Grand potential of free fermions on the star (3.12.12) lattice at T = 1/2

The infinite star (3.12.12) lattice has sites A to F in each cell (r₁,r₂). The bonds are A–B, A–C, A–F(0,−1), B–C, B–E(−1,0), C–D, D–E, D–F, E–F and their translates, where a bare letter means cell 0. Spinless fermions hop with the one-particle matrix h, whose elements are −1 on every bond, with site energies −1 measured from the chemical potential. With Boltzmann's constant 1, bound W = −1/2 − T ln 2 − Ω, where Ω is the grand potential per site.

Bounds are rounded outwards (lower ones down, upper ones up), and the gaps between them come from the printed numbers.

Over h's eigenvalues ε, Ω = ⟨ε⟩/2 − T⟨ln 2cosh(ε/2T)⟩. So W is the mean of g(x) = (1/2) ln cosh(√x) over the spectrum of x = h². As a sum of T ln(1 + x/ν²) over Matsubara frequencies ν, g has derivatives of alternating sign. The largest absolute row sum of h is 4, so x ≤ 16.

Summing the squares in a row of hᵏ gives the diagonal of h²ᵏ.
h²: 4×1² = 4; h⁴: 4² + 2×3² + 2² + 4×1² = 42; h⁶: 12² + 2×11² + 8² + 4×4² + 6×1² = 520; h⁸: 42² + 2×38² + 28² + 4×17² + 4×6² + 2×5² + 8×1² = 6794.

For k = 0, 1, …, the moments mₖ = ⟨xᵏ⟩ begin 1, 4, 42, 520, 6794, 91694, 1265976, 17773760. The means of (16 − x)xᵏ begin 12, 22, 152, 1526, 17010, 201128.

A Gauss, Radau or Lobatto rule replaces the spectrum by a few weighted nodes with the same moments up to order K, fixing none, one or both ends of x's range as nodes. The others are the roots of a polynomial that is orthogonal under the weight which vanishes at those ends. The rule integrates a Hermite interpolant of g, whose remainder has one sign, so rules with a node at 0 give lower bounds and the others upper bounds.
K = 1: Lobatto gives (3/4) g(0) + (1/4) g(16), so W ≥ 0.413.
   Gauss gives g(4), so W ≤ 0.663.
K = 2: Radau gives (13/21) g(0) + (8/21) g(21/2), so W ≥ 0.485.
   Radau gives (72/85) g(11/6) + (13/85) g(16) ≈ 0.3072 + 0.2529, so W ≤ 0.561.
K = 3: Lobatto gives (335/608) g(0) + 0.3503 g(76/11) + (79/800) g(16) ≈ 0 + 0.340 + 0.163, so W ≥ 0.503.
   Gauss, from the roots of 13x² − 176x + 158, gives 0.7386 g((88 − √5690)/13) + 0.2614 g((88 + √5690)/13) ≈ 0.156 + 0.373, so W ≤ 0.529.
K = 4: Radau, from the roots of 79x² − 1334x + 3737, gives 0.4600 g(0) + 0.3271 g(3.546) + 0.2129 g(13.34) ≈ 0 + 0.19836 + 0.31508, so W ≥ 0.5134.
   Radau, from the roots of 335x² − 3742x + 2617, gives 0.6987 g(0.7497) + 0.240999 g(10.4205) + 0.060305 g(16) ≈ 0.11726 + 0.30565 + 0.09972, so W ≤ 0.5227.
K = 5: Lobatto, from the roots of 2617x² − 35567x + 64211, gives 0.375561 g(0) + 0.361316 g(2.14338) + 0.216228 g(11.4474) + 0.0468946 g(16) ≈ 0 + 0.1487 + 0.2910 + 0.0775, so W ≥ 0.5172.
   Gauss, from the roots of 573x³ − 13073x² + 73099x − 41290, gives 0.6690 g(0.6349) + 0.18108 g(8.0079) + 0.149954 g(14.1722) ≈ 0.09655 + 0.19377 + 0.23033, so W ≤ 0.5207.
K = 6: Radau, from the roots of 20645x³ − 513581x² + 3352491x − 3501158, gives 0.2645 g(0) + 0.43285 g(1.2838) + 0.17492 g(9.1398) + 0.127694 g(14.4532) ≈ 0 + 0.11656 + 0.20399 + 0.19851, so W ≥ 0.5190.
   Radau, from the roots of 64307x³ − 1286667x² + 6187613x − 3223882, gives 0.6540 g(0.5917) + 0.1480 g(6.623) + 0.1669 g(12.79) + 0.03109 g(16) ≈ 0.0885 + 0.1396 + 0.2407 + 0.0514, so W ≤ 0.5202.

Gaps are relative to the last row's midpoint, W ≈ 0.520, and some odd K are skipped.
K | W ≥ | W ≤ | gap/W
6 | 0.5190 | 0.5202 | 0.23%
7 | 0.51949 | 0.51994 | 0.087%
8 | 0.51960 | 0.51979 | 0.037%
10 | 0.519650 | 0.519680 | 0.0058%
12 | 0.5196577 | 0.5196622 | 0.00087%
14 | 0.51966028 | 0.51966102 | 0.00014%
15 | 0.51966056 | 0.51966087 | 6.0×10⁻⁵%
These rules and 20 exact moments took 0.2 s. The high-temperature series begins 1 − 7/4 + 52/9 − 57749/2520 ≈ −17.89, with growing terms. Over a range of T, K = 8 gives:
T | W ≥ | W ≤
2 | 0.227196 | 0.227197
1 | 0.374554 | 0.374556
1/2 | 0.51960 | 0.51979
1/4 | 0.6307 | 0.6344
1/8 | 0.699 | 0.713

The derivatives of ½√x tanh(√x/2T) and of √x alternate too. At K = 15, the first gives the energy −1.2081227 ≤ ⟨H − μN⟩ ≤ −1.2081189 per site, hence for the entropy s = (⟨H − μN⟩ − Ω)/T, 0.3162229 ≤ s ≤ 0.3162312. The second gives −1.2898 ≤ Ω ≤ −1.2800 at T = 0.